TE gap above band 4 of a rectangular photonic crystal of round holes, with plane group p2gg

Light in the plane of an infinite crystal obeys −∇·(∇H/ε) = (2πν)² H, for the field perpendicular to the plane, where ν is 1 over the vacuum wavelength. The cell is spanned by perpendicular vectors of lengths 1 and 1.25. With centres in fractional coordinates, ε = 1 in discs of radius 0.19 centred at (0.2, 0.6), (0.3, 0.1), (0.7, 0.9) and (0.8, 0.4); and ε = 6 elsewhere. Bound max ν₄(k) and min ν₅(k) over the Brillouin zone.

Bounds, including that on |k|, are rounded outwards (lower ones down, upper ones up). So are the percentages that bound gap/midgap, which come from the printed bounds on ν.

Wave vectors are listed in the reciprocal basis, so exp(2πi G·r) is periodic for integers G = (h, j), and |G|² = h² + 0.64j². The discs fill f = 4×π×0.19²/1.25 ≈ 0.3629 of the cell. So 1/ε has mean 0.4691 and Fourier coefficients (5/6) × f F S, where F = 2J₁(x)/x at x = 2π|G| × radius, and S is the mean of exp(−2πi G·r) over the centres. These are the first few, with each entry calculated from unrounded values:

G | G² | x | F | S | coefficient
(0, 1) | 0.64 | 0.96 | 0.890 | 0 | 0
(1, 0) | 1 | 1.19 | 0.832 | 0 | 0
(1, 1) | 1.64 | 1.53 | 0.735 | −0.25 | −0.0556
(0, 2) | 2.56 | 1.91 | 0.608 | 0.309 | 0.0568
(1, 2) | 3.56 | 2.25 | 0.487 | −0.905 | −0.1331
(2, 0) | 4 | 2.39 | 0.438 | −0.809 | −0.1072
(2, 1) | 4.64 | 2.57 | 0.372 | 0.345 | 0.0389

Write [g] for a function's matrix in the kept plane waves. Ritz's method, with [1/ε], gives upper bounds. By Cauchy–Schwarz, multiplication by a positive g is at least the operator that is [1/g]⁻¹ on those waves and 0 on the rest. Apply that to g = 1/ε − 1/c, with a constant c > 6. The omitted waves then decouple and see ε = c. So replacing [1/ε] by 1/c + [1/g]⁻¹ gives lower bounds, so long as each omitted wave has |k + G|² ≥ cν².

Symmetry and time reversal leave 1/4 of the zone, a quadrilateral with corners Γ = (0, 0), Y = (0, 1/2), X = (1/2, 0) and S = (1/2, 1/2). There |k| ≤ 0.6404, so c = (least omitted |G| − 0.6404)²/0.74², rounded down, serves up to ν = 0.74. The usual inverse rule, [ε]⁻¹, is the limit c → ∞, which has no such guarantee. Where a coarse search puts the edges:

waves | next G² | c | ν₄ at (0, 3/8) | ν₅ at X | ν₅ by the inverse rule | time
21 | 5.76 | 5.65 | ≤ 0.616, no lower bound | ≤ 0.712, no lower bound | 0.567 | 3 ms
59 | 16 | 20.6 | [0.501, 0.549] | [0.567, 0.657] | 0.577 | 9 ms
199 | 51.56 | 78.1 | [0.506, 0.527] | [0.581, 0.616] | 0.582 | 60 ms
603 | 153 | 251 | [0.5075, 0.5167] | [0.584, 0.603] | 0.585 | 0.8 s

With 603 waves, the symmetry points and corners have:

k | vacuum ν² | ν₄ | ν₅
Γ | 0, 16/25 (×2), 1 (×2) | [0.471, 0.482] | [0.596, 0.614]
Y | 4/25 (×2), 29/25 (×4) | [0.503, 0.513] | [0.623, 0.642]
X | 1/4 (×2), 0.89 (×4) | [0.435, 0.444] | [0.584, 0.603]
S | 0.41 (×4), 1.69 (×4) | [0.355, 0.365] | [0.696, 0.715]

The quadratic form is convex in k. So on a triangle, the top Ritz value in the centre's four lowest states is greatest at a corner, and bounds ν₄ from above. Five triangles give ν₄ ≤ 0.570:

corners | its ν there
Γ, (0, 1/4), (1/4, 1/4) | 0.501, 0.512, 0.518
Γ, X, (1/4, 1/4) | 0.537, 0.496, 0.501
(0, 1/4), Y, (1/4, 1/4) | 0.524, 0.543, 0.502
(1/4, 1/4), Y, S | 0.492, 0.570, 0.402
(1/4, 1/4), X, S | 0.491, 0.493, 0.399

For ν₅, take the lower-bound form, replace it by its tangent in k at the centre, and add a large penalty, of rank four, on its own four lowest states there. The least eigenvalue is then at most ν₅², and concave in k, so it's least at a corner. Five triangles give ν₅ ≥ 0.542:

corners | its ν there
Γ, Y, (1/4, 1/4) | 0.573, 0.591, 0.585
Γ, (1/4, 0), (1/4, 1/4) | 0.566, 0.605, 0.568
(1/4, 0), X, (1/4, 1/4) | 0.599, 0.557, 0.589
(1/4, 1/4), Y, S | 0.588, 0.576, 0.680
(1/4, 1/4), X, S | 0.590, 0.542, 0.676

Now bisect the worst cell repeatedly, each half keeping its parent's bound if that is better.

triangles | max ν₄ ≤ | min ν₅ ≥ | gap/midgap ≥ | time
2 + 2 | 0.592 | 0.517 | not proved | 0.7 s
5 + 5 | 0.570 | 0.542 | not proved | 2.1 s
20 + 20 | 0.521 | 0.581 | 10.8% | 9.0 s
80 + 80 | 0.517 | 0.584 | 12.1% | 31 s

So 0.517 < ν < 0.584 has no TE mode. Conversely ν₄ ≥ 0.5075 at (0, 3/8) and ν₅ ≤ 0.603 at X, which encloses both edges and limits the ratio to 17.2%. Before rounding, the cutoff's uncertainty in those two levels makes up nearly all of the enclosures' combined width. Those two Ritz states hold 90% and 62% of their electric energy where ε = 6.

TM modes fill this gap: band 5 runs from below 0.492 at X to above 0.595 at S and band 7 runs from below 0.586 at Γ to above 0.673 at X.

With 293 waves and other sizes:

radius | max ν₄ | min ν₅
0.16 | [0.481, 0.490] | [0.519, 0.541]
0.18 | [0.496, 0.508] | [0.559, 0.586]
0.2 | [0.515, 0.540] | [0.607, 0.638]
0.22 | [0.552, 0.591] | [0.662, 0.696]

Raising ε anywhere lowers every frequency, so 0.54 < ν < 0.559 stays free of TE modes even if each radius errs independently by up to 0.01.